Partition function of an Ising spin glass on a random graph

Spins σ = ±1 on sites a to h have H = −ΣJσσ′ over 14 bonds.
J = 1: bf, bh, ch, de, df, fg, fh
J = −1: bg
J = 3: ag, ah, eh, gh
J = −3: bc, cd
Bound ln Z at kT = 3.

Bounds are rounded outwards (lower ones down, upper ones up), and the gaps between them come from the printed numbers.

As a trial state, keep only the tree ah, bc, cd, df, eh, fh, gh. Correlations multiply along it, with t₁ = tanh(1/3) = 0.3215 and t₃ = tanh(1) = 0.7616, so the other bonds' J⟨σσ⟩ are: ag via h, 3t₃²; bf via cd, t₁t₃²; bg via cdfh, −t₁²t₃³; bh via cdf, t₁²t₃²; ch via df, −t₁²t₃; de via fh, t₁²t₃; fg via h, t₁t₃. Gibbs–Bogoliubov adds (t₁t₃ + 3t₃² + t₁t₃² + t₁²t₃² − t₁²t₃³)/T to 8 ln 2 + 5 ln cosh(1) + 2 ln cosh(1/3), so ln Z ≥ 8.551. Retuning the tree's correlations gives 8.838, with fh moving most, to 0.58.

If a random tree contains each bond with probability ρ, then H is the mean of tree models with couplings J/ρ, and convexity bounds ln Z from above. With the two trees
ah, bg, ch, de, df, fg, fh
ag, bc, bf, bh, cd, eh, gh
equally likely, ln Z ≤ 8 ln 2 + 3 ln cosh(2) + 4 ln cosh(2/3) ≤ 10.351. Weighting all spanning trees by Π|J| makes ρ = |J| times the effective resistance: it runs from about 0.29 on bh to about 0.82 on eh. The unrounded values give 10.037.

Any n sites can hold Σρ ≤ n − 1, and within that limit the best ρ evens out |J|/ρ. Taking the densest part each time, and then contracting it, gives ag, ah, gh, with Σ|J| = 9 for two tree bonds; then the rest, with Σ|J| = 17 for five tree bonds. So ln Z ≤ 8 ln 2 + 2 ln cosh(3/2) + 5 ln cosh(17/15) ≤ 9.951, whatever the signs.

Splitting Z by the relative signs of some spins merges them into one, which feels the sum of their fields. Each line bounds one branch's ln Z with its own best ρ, after any constant ΣJσσ′/T among the merged spins.
b = h: field 3a − 2c + 3e + 2f + 2g; 1/3 + 7 ln 2 + 2 ln cosh(4/3) + 4 ln cosh(13/12) ≤ 8.5947
b = −h: field −3a − 4c − 3e − 4g; −1/3 + 7 ln 2 + 2 ln cosh(5/3) + ln cosh(4/3) + 2 ln cosh(7/6) + ln cosh(2/3) ≤ 8.5829
b = h = d: field 3a − 5c + 4e + 3f + 2g; 1/3 + 6 ln 2 + ln cosh(5/3) + 4 ln cosh(4/3) ≤ 8.3303
b = h = −d: field 3a + c + 2e + f + 2g; 1/3 + 6 ln 2 + 2 ln cosh(4/3) + 2 ln cosh(2/3) + ln cosh(1/3) ≤ 6.3765
b = −h = d: field −3a − 7c − 2e + f − 4g; −1/3 + 6 ln 2 + ln cosh(7/3) + 2 ln cosh(5/3) + 2 ln cosh(2/3) ≤ 7.9073
b = −h = −d: field −3a − c − 4e − f − 4g; −1/3 + 6 ln 2 + 2 ln cosh(5/3) + ln cosh(4/3) + ln cosh(2/3) + ln cosh(1/3) ≤ 6.8121
b = h = d = g: field 6a − 5c + 4e + 4f; 1 + 5 ln 2 + ln cosh(2) + ln cosh(5/3) + 2 ln cosh(4/3) ≤ 8.215
b = h = d = −g: field −5c + 4e + 2f; −1/3 + 5 ln 2 + ln cosh(5/3) + ln cosh(4/3) + ln cosh(2/3) ≤ 5.056
b = h = −d = g: field 6a + c + 2e + 2f; 1 + 5 ln 2 + ln cosh(2) + 2 ln cosh(2/3) + ln cosh(1/3) ≤ 6.261
b = h = −d = −g: field c + 2e; −1/3 + 5 ln 2 + ln cosh(2/3) + ln cosh(1/3) ≤ 3.395
b = −h = d = g: field −7c − 2e + 2f; −5/3 + 5 ln 2 + ln cosh(7/3) + 2 ln cosh(2/3) ≤ 3.864
b = −h = d = −g: field −6a − 7c − 2e; 1 + 5 ln 2 + ln cosh(7/3) + ln cosh(2) + ln cosh(2/3) ≤ 7.648
b = −h = −d = g: field −c − 4e; −5/3 + 5 ln 2 + ln cosh(4/3) + ln cosh(1/3) ≤ 2.561
b = −h = −d = −g: field −6a − c − 4e − 2f; 1 + 5 ln 2 + ln cosh(2) + ln cosh(4/3) + ln cosh(2/3) + ln cosh(1/3) ≤ 6.761
The table sums Z over the branches, giving each its own retuned tree for the lower bound. The spins are picked greedily for the upper bound, in an untimed search. Gaps are relative to ln Z − 8 ln 2, which by enumeration is 3.367.
spins merged | ln Z ≥ | ln Z ≤ | gap | time
bh | 8.847 | 9.282 | 13% | 0.05 s
bhd | 8.896 | 9.032 | 4.0% | 0.08 s
bhdg | 8.912 | 8.913 | 0.030% | <0.01 s

Of six rings of 3 bonds, bch, bfg and bgh are frustrated; of eleven rings of 4 bonds, agbh, bchf, bfhg, bgfh, cdeh and cdfh are frustrated. Enumeration gives the levels −22 (×2), −18 (×4), −16 (×2), −14 (×12), … and ln Z = 8.912. Bethe's choice ρ = 1 gives 8.584, which the bounds already show to be too low. At other temperatures, without branching, ln Z is bounded as follows.
T | tree ≥ | exact | reweighted ≤
12 | 5.72 | 5.77 | 5.89
6 | 6.37 | 6.46 | 6.83
3/2 | 15.52 | 15.54 | 18.09
3/4 | 30.03 | 30.04 | 35.37